The ground-state spin of spins 1/2 and 5/2 on a polyhedron of 8 triangles, 2 quadrilaterals and 4 hexagons

Sites 1, 5, 8, 14 have spin s = 1/2; sites 2, 3, 4, 6, 7, 9…13, 15, 16 have spin s = 5/2. H = Σ J Sᵢ·Sⱼ over 28 bonds:
J = 3 on 2–3, 2–10, 3–4, 3–10, 3–12, 4–12, 6–7, 6–16, 7–15, 9–10, 9–11, 10–11, 11–12, 11–13, 12–13, 15–16
J = 2 on 1–2, 1–6, 1–7, 4–5, 5–6, 5–16, 7–8, 8–9, 8–15, 13–14, 14–15, 14–16
Without diagonalizing, which total spin from 0 to 32 has the least energy E(S)? M is the total Sᶻ.

Bounds are rounded outwards (lower ones down, upper ones up). Differences and the percentage come from the printed bounds.

Lieb–Mattis fails on the loop 1–6–7–1, with its 3 antiferromagnetic bonds. A best collinear state turns 2, 4, 6, 9, 13, 15 down and frustrates 1–7, 3–10, 3–12, 5–16, 7–8, 10–11, 11–12, 14–16, for an energy −330 + 2×85 = −160 and |M| = 2. Others tie with it at |M| = 0, 1, 3, 4, 5 and 8.

S(A) sums the spins on the sites A, and a ⊗ b → c gives the sizes of two spins and of their sum. In a coupled state Sᵢ acts as gᵢS(A) (projection theorem), with g = 1 at first. Joining A to B adds the energy K times the product S(A)·S(B), where K = Σ J gᵢgⱼ over the bonds between them:
  Align S(1,5,8,14) to 2: g = 1/4.
  Align S(2,4,9,13) to 10: g = 1/4.
  Align S(3,11) to 5: g = 1/2.
  Align S(6,15) to 5: g = 1/2.
  Align S(7,16) to 5: g = 1/2.
  Align S(10,12) to 5: g = 1/2.
  S(6,15) with S(7,16), 5 ⊗ 5 → 0: product (0 − 30 − 30)/2 = −30, K = 4×3×(1/2)×(1/2) = 3, energy −90.
  S(3,11) with S(10,12), 5 ⊗ 5 → 5: product (30 − 30 − 30)/2 = −15, K = 4×3×(1/2)×(1/2) = 3, energy −45; g scales by 1/2 and 1/2.
  S(1,5,8,14) with S(2,4,9,13), 2 ⊗ 10 → 8: product (72 − 6 − 110)/2 = −22, K = 4×2×(1/4)×(1/4) = 0.5, energy −11; g scales by (6 − 22)/72 = −2/9 and 11/9.
  S(1,2,4,5,8,9,13,14) with S(3,10,11,12), 8 ⊗ 5 → 3: product (12 − 72 − 30)/2 = −45, K = 8×3×(1/4)×(11/36) = 11/6, energy −82.5.
So min E ≤ −90 − 45 − 11 − 82.5 = −228.5, with S = 3 carried by S(1…5,8…14). A matrix-product state certifies E(2) ≤ −239.08. Any sector with a lower bound above that is out.

Split H − 9M into solvable pieces, whose minima add up to a lower bound. M′ is a piece's own M:
  2 S₁·S₂ − 4.5M′ is least at 1/2 ⊗ 5/2 → 2: 2×(−1.75) − 4.5×2 = −12.5; likewise S₄·S₅, S₈·S₉ and S₁₃·S₁₄
  S(1,6,7)² − 3.5M′ is least at spin 3/2: 3.75 − 3.5×(3/2) = −1.5; likewise S(5,6,16)², S(7,8,15)² and S(14,15,16)²
  1.5 S(2,3,10)² − 4.5M′ is least at spin 1/2: 1.5×0.75 − 4.5×(1/2) = −1.125; likewise S(3,4,12)², S(9,10,11)² and S(11,12,13)²
  S(6,15)·S(7,16) − 2M′ is least at 5 ⊗ 5 → 1: −29 − 2×1 = −31
Bonds in several pieces get their full J: 2 + 1 = 3 on 6–7 (and bonds equivalent by symmetry). The pieces' fields total 4.5 + 3.5 = 8 on 1, 5, 8, 14; 2×4.5 = 9 on 2, 3, 4, 9…13; 2×3.5 + 2 = 9 on 6, 7, 15, 16. The field missing on single spins costs at most 4×1×(1/2) = 2. Subtract the squares' s(s+1) terms, 230.5. The sum is −4×12.5 − 4×1.5 − 4×1.125 − 31 − 2 − 230.5 = −324, so at M = S, E(S) ≥ −324 + 9S. That reaches −239.08 at S ≈ 9.44, and excludes S ≥ 10.

A moment bound minimizes ⟨H⟩ requiring only ⟨O†O⟩ ≥ 0 for spin polynomials O of a given degree (at degree 3, scalars and vectors on connected sites), and that S² acts as S(S+1) in the moments used. Optimality adds two facts about a sector's lowest state: ⟨[H, Sᵢ·Sⱼ×Sₖ]⟩ = 0, and ⟨[O, [H, O]]⟩ ≥ 0 for O = Σ c Sᵢ·Sⱼ. Certified bounds on E(S) (costs are for S = 2), with a dash where one wasn't run:
S | multiplets | degree 1 (22 moments, <0.1 s) ≥ | degree 2 (942, 3 s) ≥ | + optimality (942, 5 s) ≥ | + degree 3 (3707, 34 s) ≥ | trial ≤
0 | 3.0×10⁷ | −285.00 | −244.96 | −243.68 | −241.07 | −239.07
1 | 8.8×10⁷ | −285.00 | −245.39 | −244.12 | −241.33 | −238.82
2 | 1.4×10⁸ | −285.00 | −245.23 | −243.90 | −241.09 | −239.08
3 | 1.8×10⁸ | −285.00 | −244.23 | −242.87 | −240.20 | −237.90
4 | 2.1×10⁸ | −284.44 | −242.27 | −240.93 | −238.43 | –
5 | 2.2×10⁸ | −282.37 | −239.28 | −237.96 | – | –
6 | 2.3×10⁸ | −278.80 | −235.20 | – | – | –
7 | 2.2×10⁸ | −273.76 | −230.02 | – | – | –
8 | 2.0×10⁸ | −267.76 | −223.78 | – | – | –
9 | 1.8×10⁸ | −261.01 | −216.57 | – | – | –
The spins not listed are already excluded.

Degree 1 removes none; degree 2 removes S = 6 to 9; optimality removes S = 5; degree 3 removes S = 4. E(2) is enclosed to 2.01 (0.84% of 239.08). The bounds don't decide among S = 0 to 3. The trial energy for S = 0 is level with that for 2 to within rounding, and E(0) is enclosed to 2.

Uncertified mean ⟨Sᶻᵢ⟩ at M = S = 2 in the last relaxation (trial state in brackets): −0.20 (−0.23) on {1,5,8,14}, 1.24 (1.37) on {2,4,9,13}, −0.58 (−0.64) on {3,10,11,12}, 0.03 (−0.001) on {6,7,15,16}. Over all sites they add up to M, apart from rounding.